Bounds on ground-state correlations in the spinless t–V model on the chain of linked squares at n = 1/2

Spinless fermions move on an infinite one-dimensional lattice with sites A, B, C and D in each cell. Each cell's bonds, with the far end's cell offset in brackets, are of two types:
  α (in squares): A–B, A–C, B–D, C–D
  β (links): D–A(1)
Coordination numbers are 3 for A and D, and 2 for B and C.

  H = Σ_bonds [−t T_ij + V q_i q_j],

with T_ij = c†_i c_j + h.c. and q_i = n_i − ½. Here t = 1 and V = 4. There are n = 1/2 fermions per site, or 2 per cell, and e is the ground-state energy per site. What can be proved about ⟨q(D0) q(A1)⟩ and ⟨T(D0,A1)⟩ and about other local means, in any ground state averaged over the translations and point symmetries of H? Sites are named by position, so B1 is site B of cell 1.

Bounds and proved ranges are rounded outwards (lower ends down, upper ends up), and a tiny safety margin can shift even round values. Percentages and ratios come from the printed numbers.

Averaging also over the particle–hole symmetry changes none of the means bounded here. The state's expectation values (moments) have the given density, and obey four more kinds of constraint. Minimizing and maximizing a mean over all symmetric moments that do so is a semidefinite program, whose dual certifies the range.

Positivity: ⟨O†O⟩ ≥ 0 for every O on one bond, and for all linear combinations of the following. Operators are taken from windows: those of radius 0 to 15, counted in bonds, around the sites A0 B0 C0 D0 A1 B1 C1 D1 hold 8, 10, 14, 16, …, 46 and 48 sites. The largest supplies c_i. That of radius 6 supplies n_i; c†_i c_j; c_i c_j; q_i c_j. Here a pair i, j is a bond. Adjoints are included. Positivity is also imposed for all O on the sites A0 B0 C0 D0 A1 B1 C1. These involve 739 moments and give e ≥ −1.432613.

Energy: a ground state lies below every trial state. Uncorrelated sites, filled at random, have energy 0. A Hartree–Fock state in a doubled cell (densities that differ by up to 0.91 on equivalent sites) gives e ≤ −1.430895. A matrix-product state of bond dimension 16 gives e ≤ −1.432058. So the moments' energy is held below −1.432058.

Stationarity: ⟨[H, O]⟩ = 0 for every number-conserving O. A search among O of low degree gave 18 independent equations with no new moments, raising the bound to −1.432529. An example follows.
O = q_k c†_i c_j − h.c., with i = A1, j = B1, k = C1, gives after merging equivalent terms
  ⟨T(A1,B1)⟩ + 2⟨q(A1) q(B1)⟩ − 2⟨q(B1) q(C1)⟩ − ⟨q(A1) T(B1,C1)⟩ + ⟨q(B1) T(A1,D1)⟩ − ⟨q(B1) T(D0,C1)⟩ − 4⟨q(A1) q(B1) T(C1,D1)⟩ + ⟨T(A1,B1) T(C1,D1)⟩ + 4⟨q(D0) q(B1) T(A1,C1)⟩ = 0.
From the best trial state's unrounded means these terms are about 0.28, −0.44, −0.41, 0.001, −0.0009, 0.01, 0.27, 0.04 and 0.25, which cancel to two decimals. Without stationarity, the moments found at the lowest and highest ⟨q(D0) q(A1)⟩ make it −0.06 and 0.06.

Stability: the state is a ground state of H − μN for some chemical potential μ, so ⟨O†[H − μN, O]⟩ ≥ 0. This is imposed for linear combinations of one-site operators from the window of radius 6. Particle–hole symmetry allows μ = 0, so they may add or remove particles. For Hermitian O it is the sum rule ⟨[O, [H, O]]⟩ ≥ 0:
  O = q(D0) gives 2⟨T(B0,D0)⟩ + ⟨T(D0,A1)⟩ ≥ 0.

The table has the proved ranges as constraints are added, and then as some are weakened again.
constraints | ⟨q(D0) q(A1)⟩ | ⟨T(D0,A1)⟩ | seconds
single bonds and energy | −0.2500 to 0.2500 | −1.0000 to 1.0000 | <0.1
positivity and energy | −0.2138 to −0.2045 | 0.1947 to 0.2559 | 5
+ stationarity | −0.2098 to −0.2086 | 0.2194 to 0.2320 | 5
+ stability | −0.2098 to −0.2086 | 0.2194 to 0.2320 | 4
no energy ceiling | −0.2500 to 0.1595 | −0.0001 to 0.8316 | 4
no energy ceiling and no stability | −0.2500 to 0.2500 | −0.8719 to 0.9211 | 4
For ⟨T(D0,A1)⟩, stationarity narrows the range by 79%. With no ceiling it is 66 times as wide, and there stability cuts 54% of the range.

With all constraints, the proved ranges are these, beside uncertified values.
mean | bonds apart | proved range | best trial state | mean field
⟨T(D0,A1)⟩ | 1 | 0.2194 to 0.2320 | 0.2215 | 0.2182
⟨T(A0,B0)⟩ | 1 | 0.2801 to 0.2844 | 0.2810 | 0.2782
⟨q(D0) q(A1)⟩ | 1 | −0.2098 to −0.2086 | −0.2095 | −0.2090
⟨q(A0) q(B0)⟩ | 1 | −0.2219 to −0.2202 | −0.2216 | −0.2223
⟨q(B0) q(A1)⟩ | 2 | 0.2005 to 0.2026 | 0.2022 | 0.2027
⟨q(B0) q(C0)⟩ | 2 | 0.2038 to 0.2060 | 0.2057 | 0.2071
⟨q(A0) q(D0)⟩ | 2 | 0.1927 to 0.1951 | 0.1945 | 0.1954

The ranges prove, for instance, ⟨T(A0,B0)⟩ > ⟨T(D0,A1)⟩, ⟨q(D0) q(A1)⟩ > ⟨q(A0) q(B0)⟩, ⟨q(B0) q(A1)⟩ > ⟨q(A0) q(D0)⟩ and ⟨q(B0) q(C0)⟩ > ⟨q(B0) q(A1)⟩. They exclude the mean-field value of ⟨T(D0,A1)⟩, ⟨T(A0,B0)⟩, ⟨q(A0) q(B0)⟩, ⟨q(B0) q(A1)⟩, ⟨q(B0) q(C0)⟩ and ⟨q(A0) q(D0)⟩. The energy itself is known to 0.033% of the 1.432058 gained over the uncorrelated sites: −1.432529 ≤ e ≤ −1.432058.